Free energy of the Ising model with couplings of both signs on the martini lattice with two types of bond

The infinite martini lattice has sites A, B, C and D in each cell (x,y). With a bare letter meaning cell 0, the bonds of type 1 are the translates of A–B, A–C, A–D(0,−1), B–C and B–D(−1,0); those of type 2 are the translates of C–D. Each site has a spin + or −, and δᵢⱼ is 1 for equal spins and 0 otherwise. The Boltzmann weight has a factor (1/2)^δᵢⱼ for each bond of type 1 and 4^δᵢⱼ for each bond of type 2. Up to a shift of the energy's zero, that is H = −ΣJσᵢσⱼ with βJ₁ = −0.347 and βJ₂ = 0.693. Z sums these weights on a box of N sites with free boundaries. Bound p = lim (ln Z)/N, which is −βf per site.

Bounds are rounded outwards (lower ones down, upper ones up). Gaps and percentages come from the printed numbers.

Give the states +, − independent probabilities (3/5, 2/5) on A and B; (4/13, 9/13) on C and D. By Gibbs–Bogoliubov, p is at least any state's entropy plus its mean log weight, here 0.6451 + 0.5915 ln(1/2) + 0.1435 ln 4, so p ≥ 0.4340.

Order the sites by y, then x, then letter, and write the weight as a product of one factor W per site, which depends on that site and on a few earlier ones, its shield. Summing over the last site turns its W into a number R(shield), and so on backwards, so each site multiplies Z by between min R and max R. Moving a positive factor from some sites in one W to their translates in another leaves p unchanged, and can make R more even. Each site is numbered 0, and its shield 1, 2, … is the first k of its list, but always includes those before the semicolon, with which it interacts.
A: D(0,−1); D(−1,0), D(1,−1), D(2,−1), D(3,−1), D(−2,0), D(4,−1), D(−3,0), D(5,−1), D(−4,0)
B: A, D(−1,0); D(1,−1), D(2,−1), D(3,−1), D(−2,0), D(4,−1), D(−3,0), D(5,−1), D(−4,0)
C: B, A; D(1,−1), D(−1,0), D(2,−1), D(3,−1), D(−2,0), D(4,−1), D(−3,0), D(5,−1)
D: C; D(1,−1), D(−1,0), D(2,−1), D(3,−1), D(−2,0), D(4,−1), D(−3,0), D(5,−1), D(−4,0)
Shield states are listed up to reversing all spins.

With nothing moved, only the sites that interact with site 0 matter.
A: W = (1/2)^δ₀₁, and R = 1/2 + 1 = 3/2 always.
B: W = (1/2)^(δ₀₁ + δ₀₂), so R(++) = 1/4 + 1 = 5/4, R(+−) = 2×1/2 = 1.
C: W = (1/2)^(δ₀₁ + δ₀₂), so R(++) = 1/4 + 1 = 5/4, R(+−) = 2×1/2 = 1.
D: W = 4^δ₀₁, and R = 4 + 1 = 5 always.
Hence 3/2 × 1 × 1 × 5 ≤ e^(4p) ≤ 3/2 × 5/4 × 5/4 × 5, and 0.503 ≤ p ≤ 0.616.

At k = 1, move factors from 1,2 of C to 0,1 of B.
A: W = (1/2)^δ₀₁, and R = 1/2 + 1 = 3/2 always.
B: W = (1/2)^(δ₀₁ + δ₀₂) · (5/4)^δ₀₁, so R(++) = 5/16 + 1 = 21/16, R(+−) = 5/8 + 1/2 = 9/8.
C: W = (1/2)^(δ₀₁ + δ₀₂) · (4/5)^δ₁₂, and R = 1/5 + 4/5 = 1 always.
D: W = 4^δ₀₁, and R = 4 + 1 = 5 always.
Hence 3/2 × 9/8 × 1 × 5 ≤ e^(4p) ≤ 3/2 × 21/16 × 1 × 5, and 0.533 ≤ p ≤ 0.572.

At k = 2, move factors from 1,2 of A to 2,0 of D; 1,2 of B to 0,2 of A and 1,2 of C to 0,1 of B.
A: W = (1/2)^δ₀₁ · (20/19)^δ₁₂ · (7/6)^δ₀₂, and R = 35/57 + 20/19 = 5/3 always.
B: W = (1/2)^(δ₀₁ + δ₀₂) · (6/7)^δ₁₂ · (5/4)^δ₀₁, and R = 15/56 + 6/7 = 9/8 always.
C: W = (1/2)^(δ₀₁ + δ₀₂) · (4/5)^δ₁₂, and R = 1/5 + 4/5 = 1 always.
D: W = 4^δ₀₁ · (19/20)^δ₀₂, so R(++) = 19/5 + 1 = 24/5, R(+−) = 4 + 19/20 = 99/20.
Hence 5/3 × 9/8 × 1 × 24/5 ≤ e^(4p) ≤ 5/3 × 9/8 × 1 × 99/20, and 0.5493 ≤ p ≤ 0.5570.

At k = 3, move factors from 1,2 of A to 2,0 of D; 1,2 of B to 0,2 of A; 2,3 of C to 0,3 of A; 1,2 of C to 0,1 of B; 1,3 of C to 0,3 of B and 1,2 of D to 0,3 of C.
A: W = (1/2)^δ₀₁ · (20/19)^δ₁₂ · (7/6)^δ₀₂ · (107/106)^δ₀₃, so R(+++) = 0.61983 + 1.05263 ≈ 1.6725, R(++−) = 0.6140 + 1.0626 = 1.6766, R(+−+) = 0.5047 + 1.1667 = 1.6714, R(+−−) = 0.5000 + 1.1777 = 1.6777.
B: W = (1/2)^(δ₀₁ + δ₀₂) · (6/7)^δ₁₂ · (5/4)^δ₀₁ · (107/106)^δ₀₃, so R(+++) = 0.2704 + 0.8571 = 1.1275, R(++−) = 0.2679 + 0.8652 = 1.1331, R(+−+) = 0.6309 + 0.5000 = 1.1309, R(+−−) = 0.6250 + 0.5047 = 1.1297.
C: W = (1/2)^(δ₀₁ + δ₀₂) · (106/107)^(δ₁₃ + δ₂₃) · (4/5)^δ₁₂ · (32/33)^δ₀₃, so R(+++) = 0.19033 + 0.78512 = 0.97545, R(++−) = 0.20000 + 0.77576 = 0.97576, R(+−+) = R(+−−) = 0.480317 + 0.495327 ≈ 0.97564.
D: W = 4^δ₀₁ · (19/20)^δ₀₂ · (33/32)^δ₁₂, and R = 627/160 + 33/32 = 99/20 always.
Hence, rounding outwards, 1.6713 × 1.1275 × 0.97544 × 99/20 ≤ e^(4p) ≤ 1.6777 × 1.1331 × 0.97576 × 99/20, and 0.5520 ≤ p ≤ 0.5544.

Next, arbitrary moved factors are optimized for each side separately, the lower one by a local search. The upper bound is then the Markov entropy decomposition, which replaces the entropy per site by that of a site given its shield. Gaps are relative to Δ = p − 0.4332, the gain over uniformly random states, which is 0.120 at the midpoint of the best bounds.
k | shield states | p ≥ | p ≤ | gap/Δ | time
1 | 6 | 0.534 | 0.572 | 32% | 0.2 s
2 | 8 | 0.5493 | 0.5570 | 6.4% | 0.2 s
3 | 16 | 0.55287 | 0.55347 | 0.50% | 0.2 s
4 | 32 | 0.55299 | 0.55335 | 0.30% | 0.3 s
6 | 128 | 0.553160 | 0.553177 | 0.014% | 0.4 s
8 | 512 | 0.55316811 | 0.55316883 | 0.00060% | 2 s
10 | 2,048 | 0.553168451 | 0.553168483 | 2.7×10⁻⁵% | 5 s

The Bethe approximation, 0.5626, lies 7.9% of Δ above the best upper bound. At k = 8, the upper bound is 0.616 with nothing moved, no better with one-site factors, 0.55316936 with pairs, no better with triples and 0.55316883 with four-site factors, as with all factors.

The local distribution that attains the k = 10 upper bound has, uncertified, ⟨δᵢⱼ⟩ = 0.364 on type 1 and ⟨δᵢⱼ⟩ = 0.800 on type 2, against 0.473 and 0.574 in the product state. With the weight 4^(δᵢⱼ) changed to w^(δᵢⱼ), w = 2000/501 gives p ≤ 0.552768992 and w = 501/125 gives p ≤ 0.553568134. As p is convex in ln w, with slope (1/4)⟨δᵢⱼ⟩ on type 2, chords to p ≥ 0.553168451 prove 0.79971 ≤ ⟨δᵢⱼ⟩ ≤ 0.80017, averaged over bonds of type 2.